A donor in a flat parabolic dot and a perpendicular magnetic field

The confinement has ω_x = 2 and ω_y = 4, and B = 3 lies along z. In effective atomic units and without spin, H = ½(p + A)² + 2x² + 8y² − 1/r, with A = (−2y, x). Enclose E, the lowest level with even parity under (x, y) → (−x, −y), in the 2D continuum.

Bounds, including intermediate ones, are rounded outwards (lower ones down, upper ones up). Gaps and percentages come from the printed numbers.

Expanded, H = H₀ − 1/r with H₀ = ½p² + 2.5x² + 10y² + x p_y − 2y p_x. Its normal modes have Ω⁴ − 29Ω² + 64 = 0, or Ω = 1.551 and 5.157. So its spectrum in the sector starts at E₀ ≈ 3.354.

By the diamagnetic inequality, 0.38(p + A)² − 1/r ≥ −2/0.76. The rest of H is at least 1.513, so E ≥ −1.119. Giving 0.38p² to the attraction puts its level n = 1/2 at −2/0.76. Then H₀ − 0.38p² has Ω⁴ − 10Ω² + 0.16 = 0, or Ω = 0.1266 and 3.160, so it's at least 1.643. Together, E ≥ −0.989. From above, the trial function e^(−λr) with n, m = 1/2, 0 has ⟨H⟩ = 0.5λ² − 2λ + 9.375/λ², and λ = 2.8 gives E ≤ −0.484.

To prove E ≥ ε, show that H − ε has no negative eigenvalue. For a share t of the kinetic energy, write H − ε = [t(p² + λ²)/2 − 1/r] + W. The bracket is diagonal in the Sturmians, which are Coulomb functions with the common exponent λ and ⟨1/r⟩ = 1. Its entries are tλn − 1, with n = radial nodes + |m| + ½, so only the first few are negative. If W ≥ 0, then W ≥ WP(PWP)⁻¹PW for any projector P (Aronszajn), and with P on a few Sturmians that leaves a finite matrix. For one function φ, with w = ⟨s, Wφ⟩ on each Sturmian s, the determinant changes sign, so that one negative eigenvalue is lifted, if ⟨φ, Wφ⟩ + Σw²/(tλn − 1) < 0. Sturmians left out of a table have w = 0.

Take t = 0.507, λ = 3.5 and ε = −0.753. Then H₀ − 0.2535p² has Ω⁴ − 16.325Ω² + 8.585 = 0, or Ω = 0.73757 and 3.9725, so it's at least 2.3550. That is at least ε + tλ²/2 = 2.352375, so W ≥ 0. For the single Sturmian φ with n, m = 1/2, 0,
  Wφ = [0.86275/r − 5.372 + 2.5x² + 10y² + x p_y − 2y p_x]φ.
The table has each operator's element between s and φ at λ = 1. By scaling, w is their sum with the weights −5.372/3.5 ≈ −1.53486, 2.5/3.5³ ≈ 0.0583090, 10/3.5³ ≈ 0.233236, 1/3.5 ≈ 0.285714 and −2/3.5 ≈ −0.571429, plus 0.86275 for s = φ.
s (n, m) | overlap | x² | y² | x p_y | y p_x | w | tλn − 1 | w²/(tλn − 1)
1/2, 0 | 1/2 | 3/8 | 3/8 | 0 | 0 | 0.20465 | −0.11275 | −0.37146
3/2, 0 | −1/2 | −9/8 | −9/8 | 0 | 0 | 0.43944 | 1.66175 | 0.11621
5/2, 0 | 0 | 9/8 | 9/8 | 0 | 0 | 0.32799 | 3.43625 | 0.031307
5/2, 2 | 0 | 5√6/16 | −5√6/16 | √6/8 | √6/8 | −0.22138 | 3.43625 | 0.014262
5/2, −2 | 0 | 5√6/16 | −5√6/16 | −√6/8 | −√6/8 | −0.046419 | 3.43625 | 6.27e-4
7/2, 0 | 0 | −3/8 | −3/8 | 0 | 0 | −0.10933 | 5.21075 | 0.0022939
7/2, 2 | 0 | −√30/16 | √30/16 | 0 | 0 | 0.059882 | 5.21075 | 6.88e-4
7/2, −2 | 0 | −√30/16 | √30/16 | 0 | 0 | 0.059882 | 5.21075 | 6.88e-4
The last column and ⟨φ, Wφ⟩ = 0.20465 add up to −7.3e-4 < 0. That lifts the bracket's only negative entry, so E ≥ −0.753.

Now P takes all Sturmians with n ≤ N. The upper bound is Rayleigh–Ritz's in the same shells, with its own λ, and both are checked in interval arithmetic.
N | functions | λ | t | lower | upper | gap/binding | seconds, given λ
1/2 | 1 | 3.5 | 0.507 | −0.752 | −0.48 | 0.067 | 0.04
3/2 | 2 | 3 | 0.623 | −0.745 | −0.644 | 0.025 | 0.04
5/2 | 5 | 4 | 0.4131 | −0.7353 | −0.717 | 0.0045 | 0.05
9/2 | 13 | 4 | 0.4129 | −0.73384 | −0.73256 | 3.1e-4 | 0.05
13/2 | 25 | 5 | 0.2854 | −0.73352 | −0.733384 | 3.3e-5 | 0.08
19/2 | 50 | 6 | 0.2067 | −0.7334127 | −0.7334106 | 5.1e-7 | 0.1
With E₀ ≈ 3.35410197, the binding energy obeys 4.0875125 ≤ E₀ − E ≤ 4.0875147, and relative gaps use its lower end. The earlier lower bounds fall short of the best upper one by 9.4% (diamagnetic inequality), 6.3% (shared kinetic energy) and 0.48% (one-function projection).

Perturbation theory from −2 adds 75/32 at first order, and −6.065 (|m| = 0) and −1.214 (|m| = 2) at second order. Its total, −6.94, is below the best lower bound by 152% of the binding energy.

Keeping only the lowest angular momenta, at N = 13/2 and the same λ, with t searched afresh:
max abs(m) | its weight in ψ at N = 19/2 (uncertified) | lower | upper
0 | 0.99557 | −0.7417 | −0.681
2 | 0.00438 | −0.73360 | −0.73243
4 | 4.6e-5 | −0.73353 | −0.733368

The best Ritz function's moments (uncertified), with the first trial's in brackets, are ⟨1/r⟩ ≈ 5.24 (5.60), ⟨x²⟩ ≈ 0.0939 (0.0957), ⟨y²⟩ ≈ 0.0716 (0.0957) and ⟨L_z⟩ ≈ 0.00644 (0).

Other levels, bounded the same way:
sector | level | lower | upper | level − E ≥ | ≤
odd m | 1 | 3.3375 | 3.3376 | 4.0709 | 4.0711

The sector's lowest level of H + gy² is concave in g, and its slope is the mean ⟨y²⟩. So the chords between lower bounds at ±g and E ≤ −0.7334106 enclose that mean.
g | lower at g | lower at −g | mean ≥ | ≤
0.6 | −0.6909012 | −0.7768309 | 0.0708 | 0.0724
0.06 | −0.7291221 | −0.7377129 | 0.07147 | 0.07171
0.006 | −0.7329833 | −0.7338426 | 0.07121 | 0.07200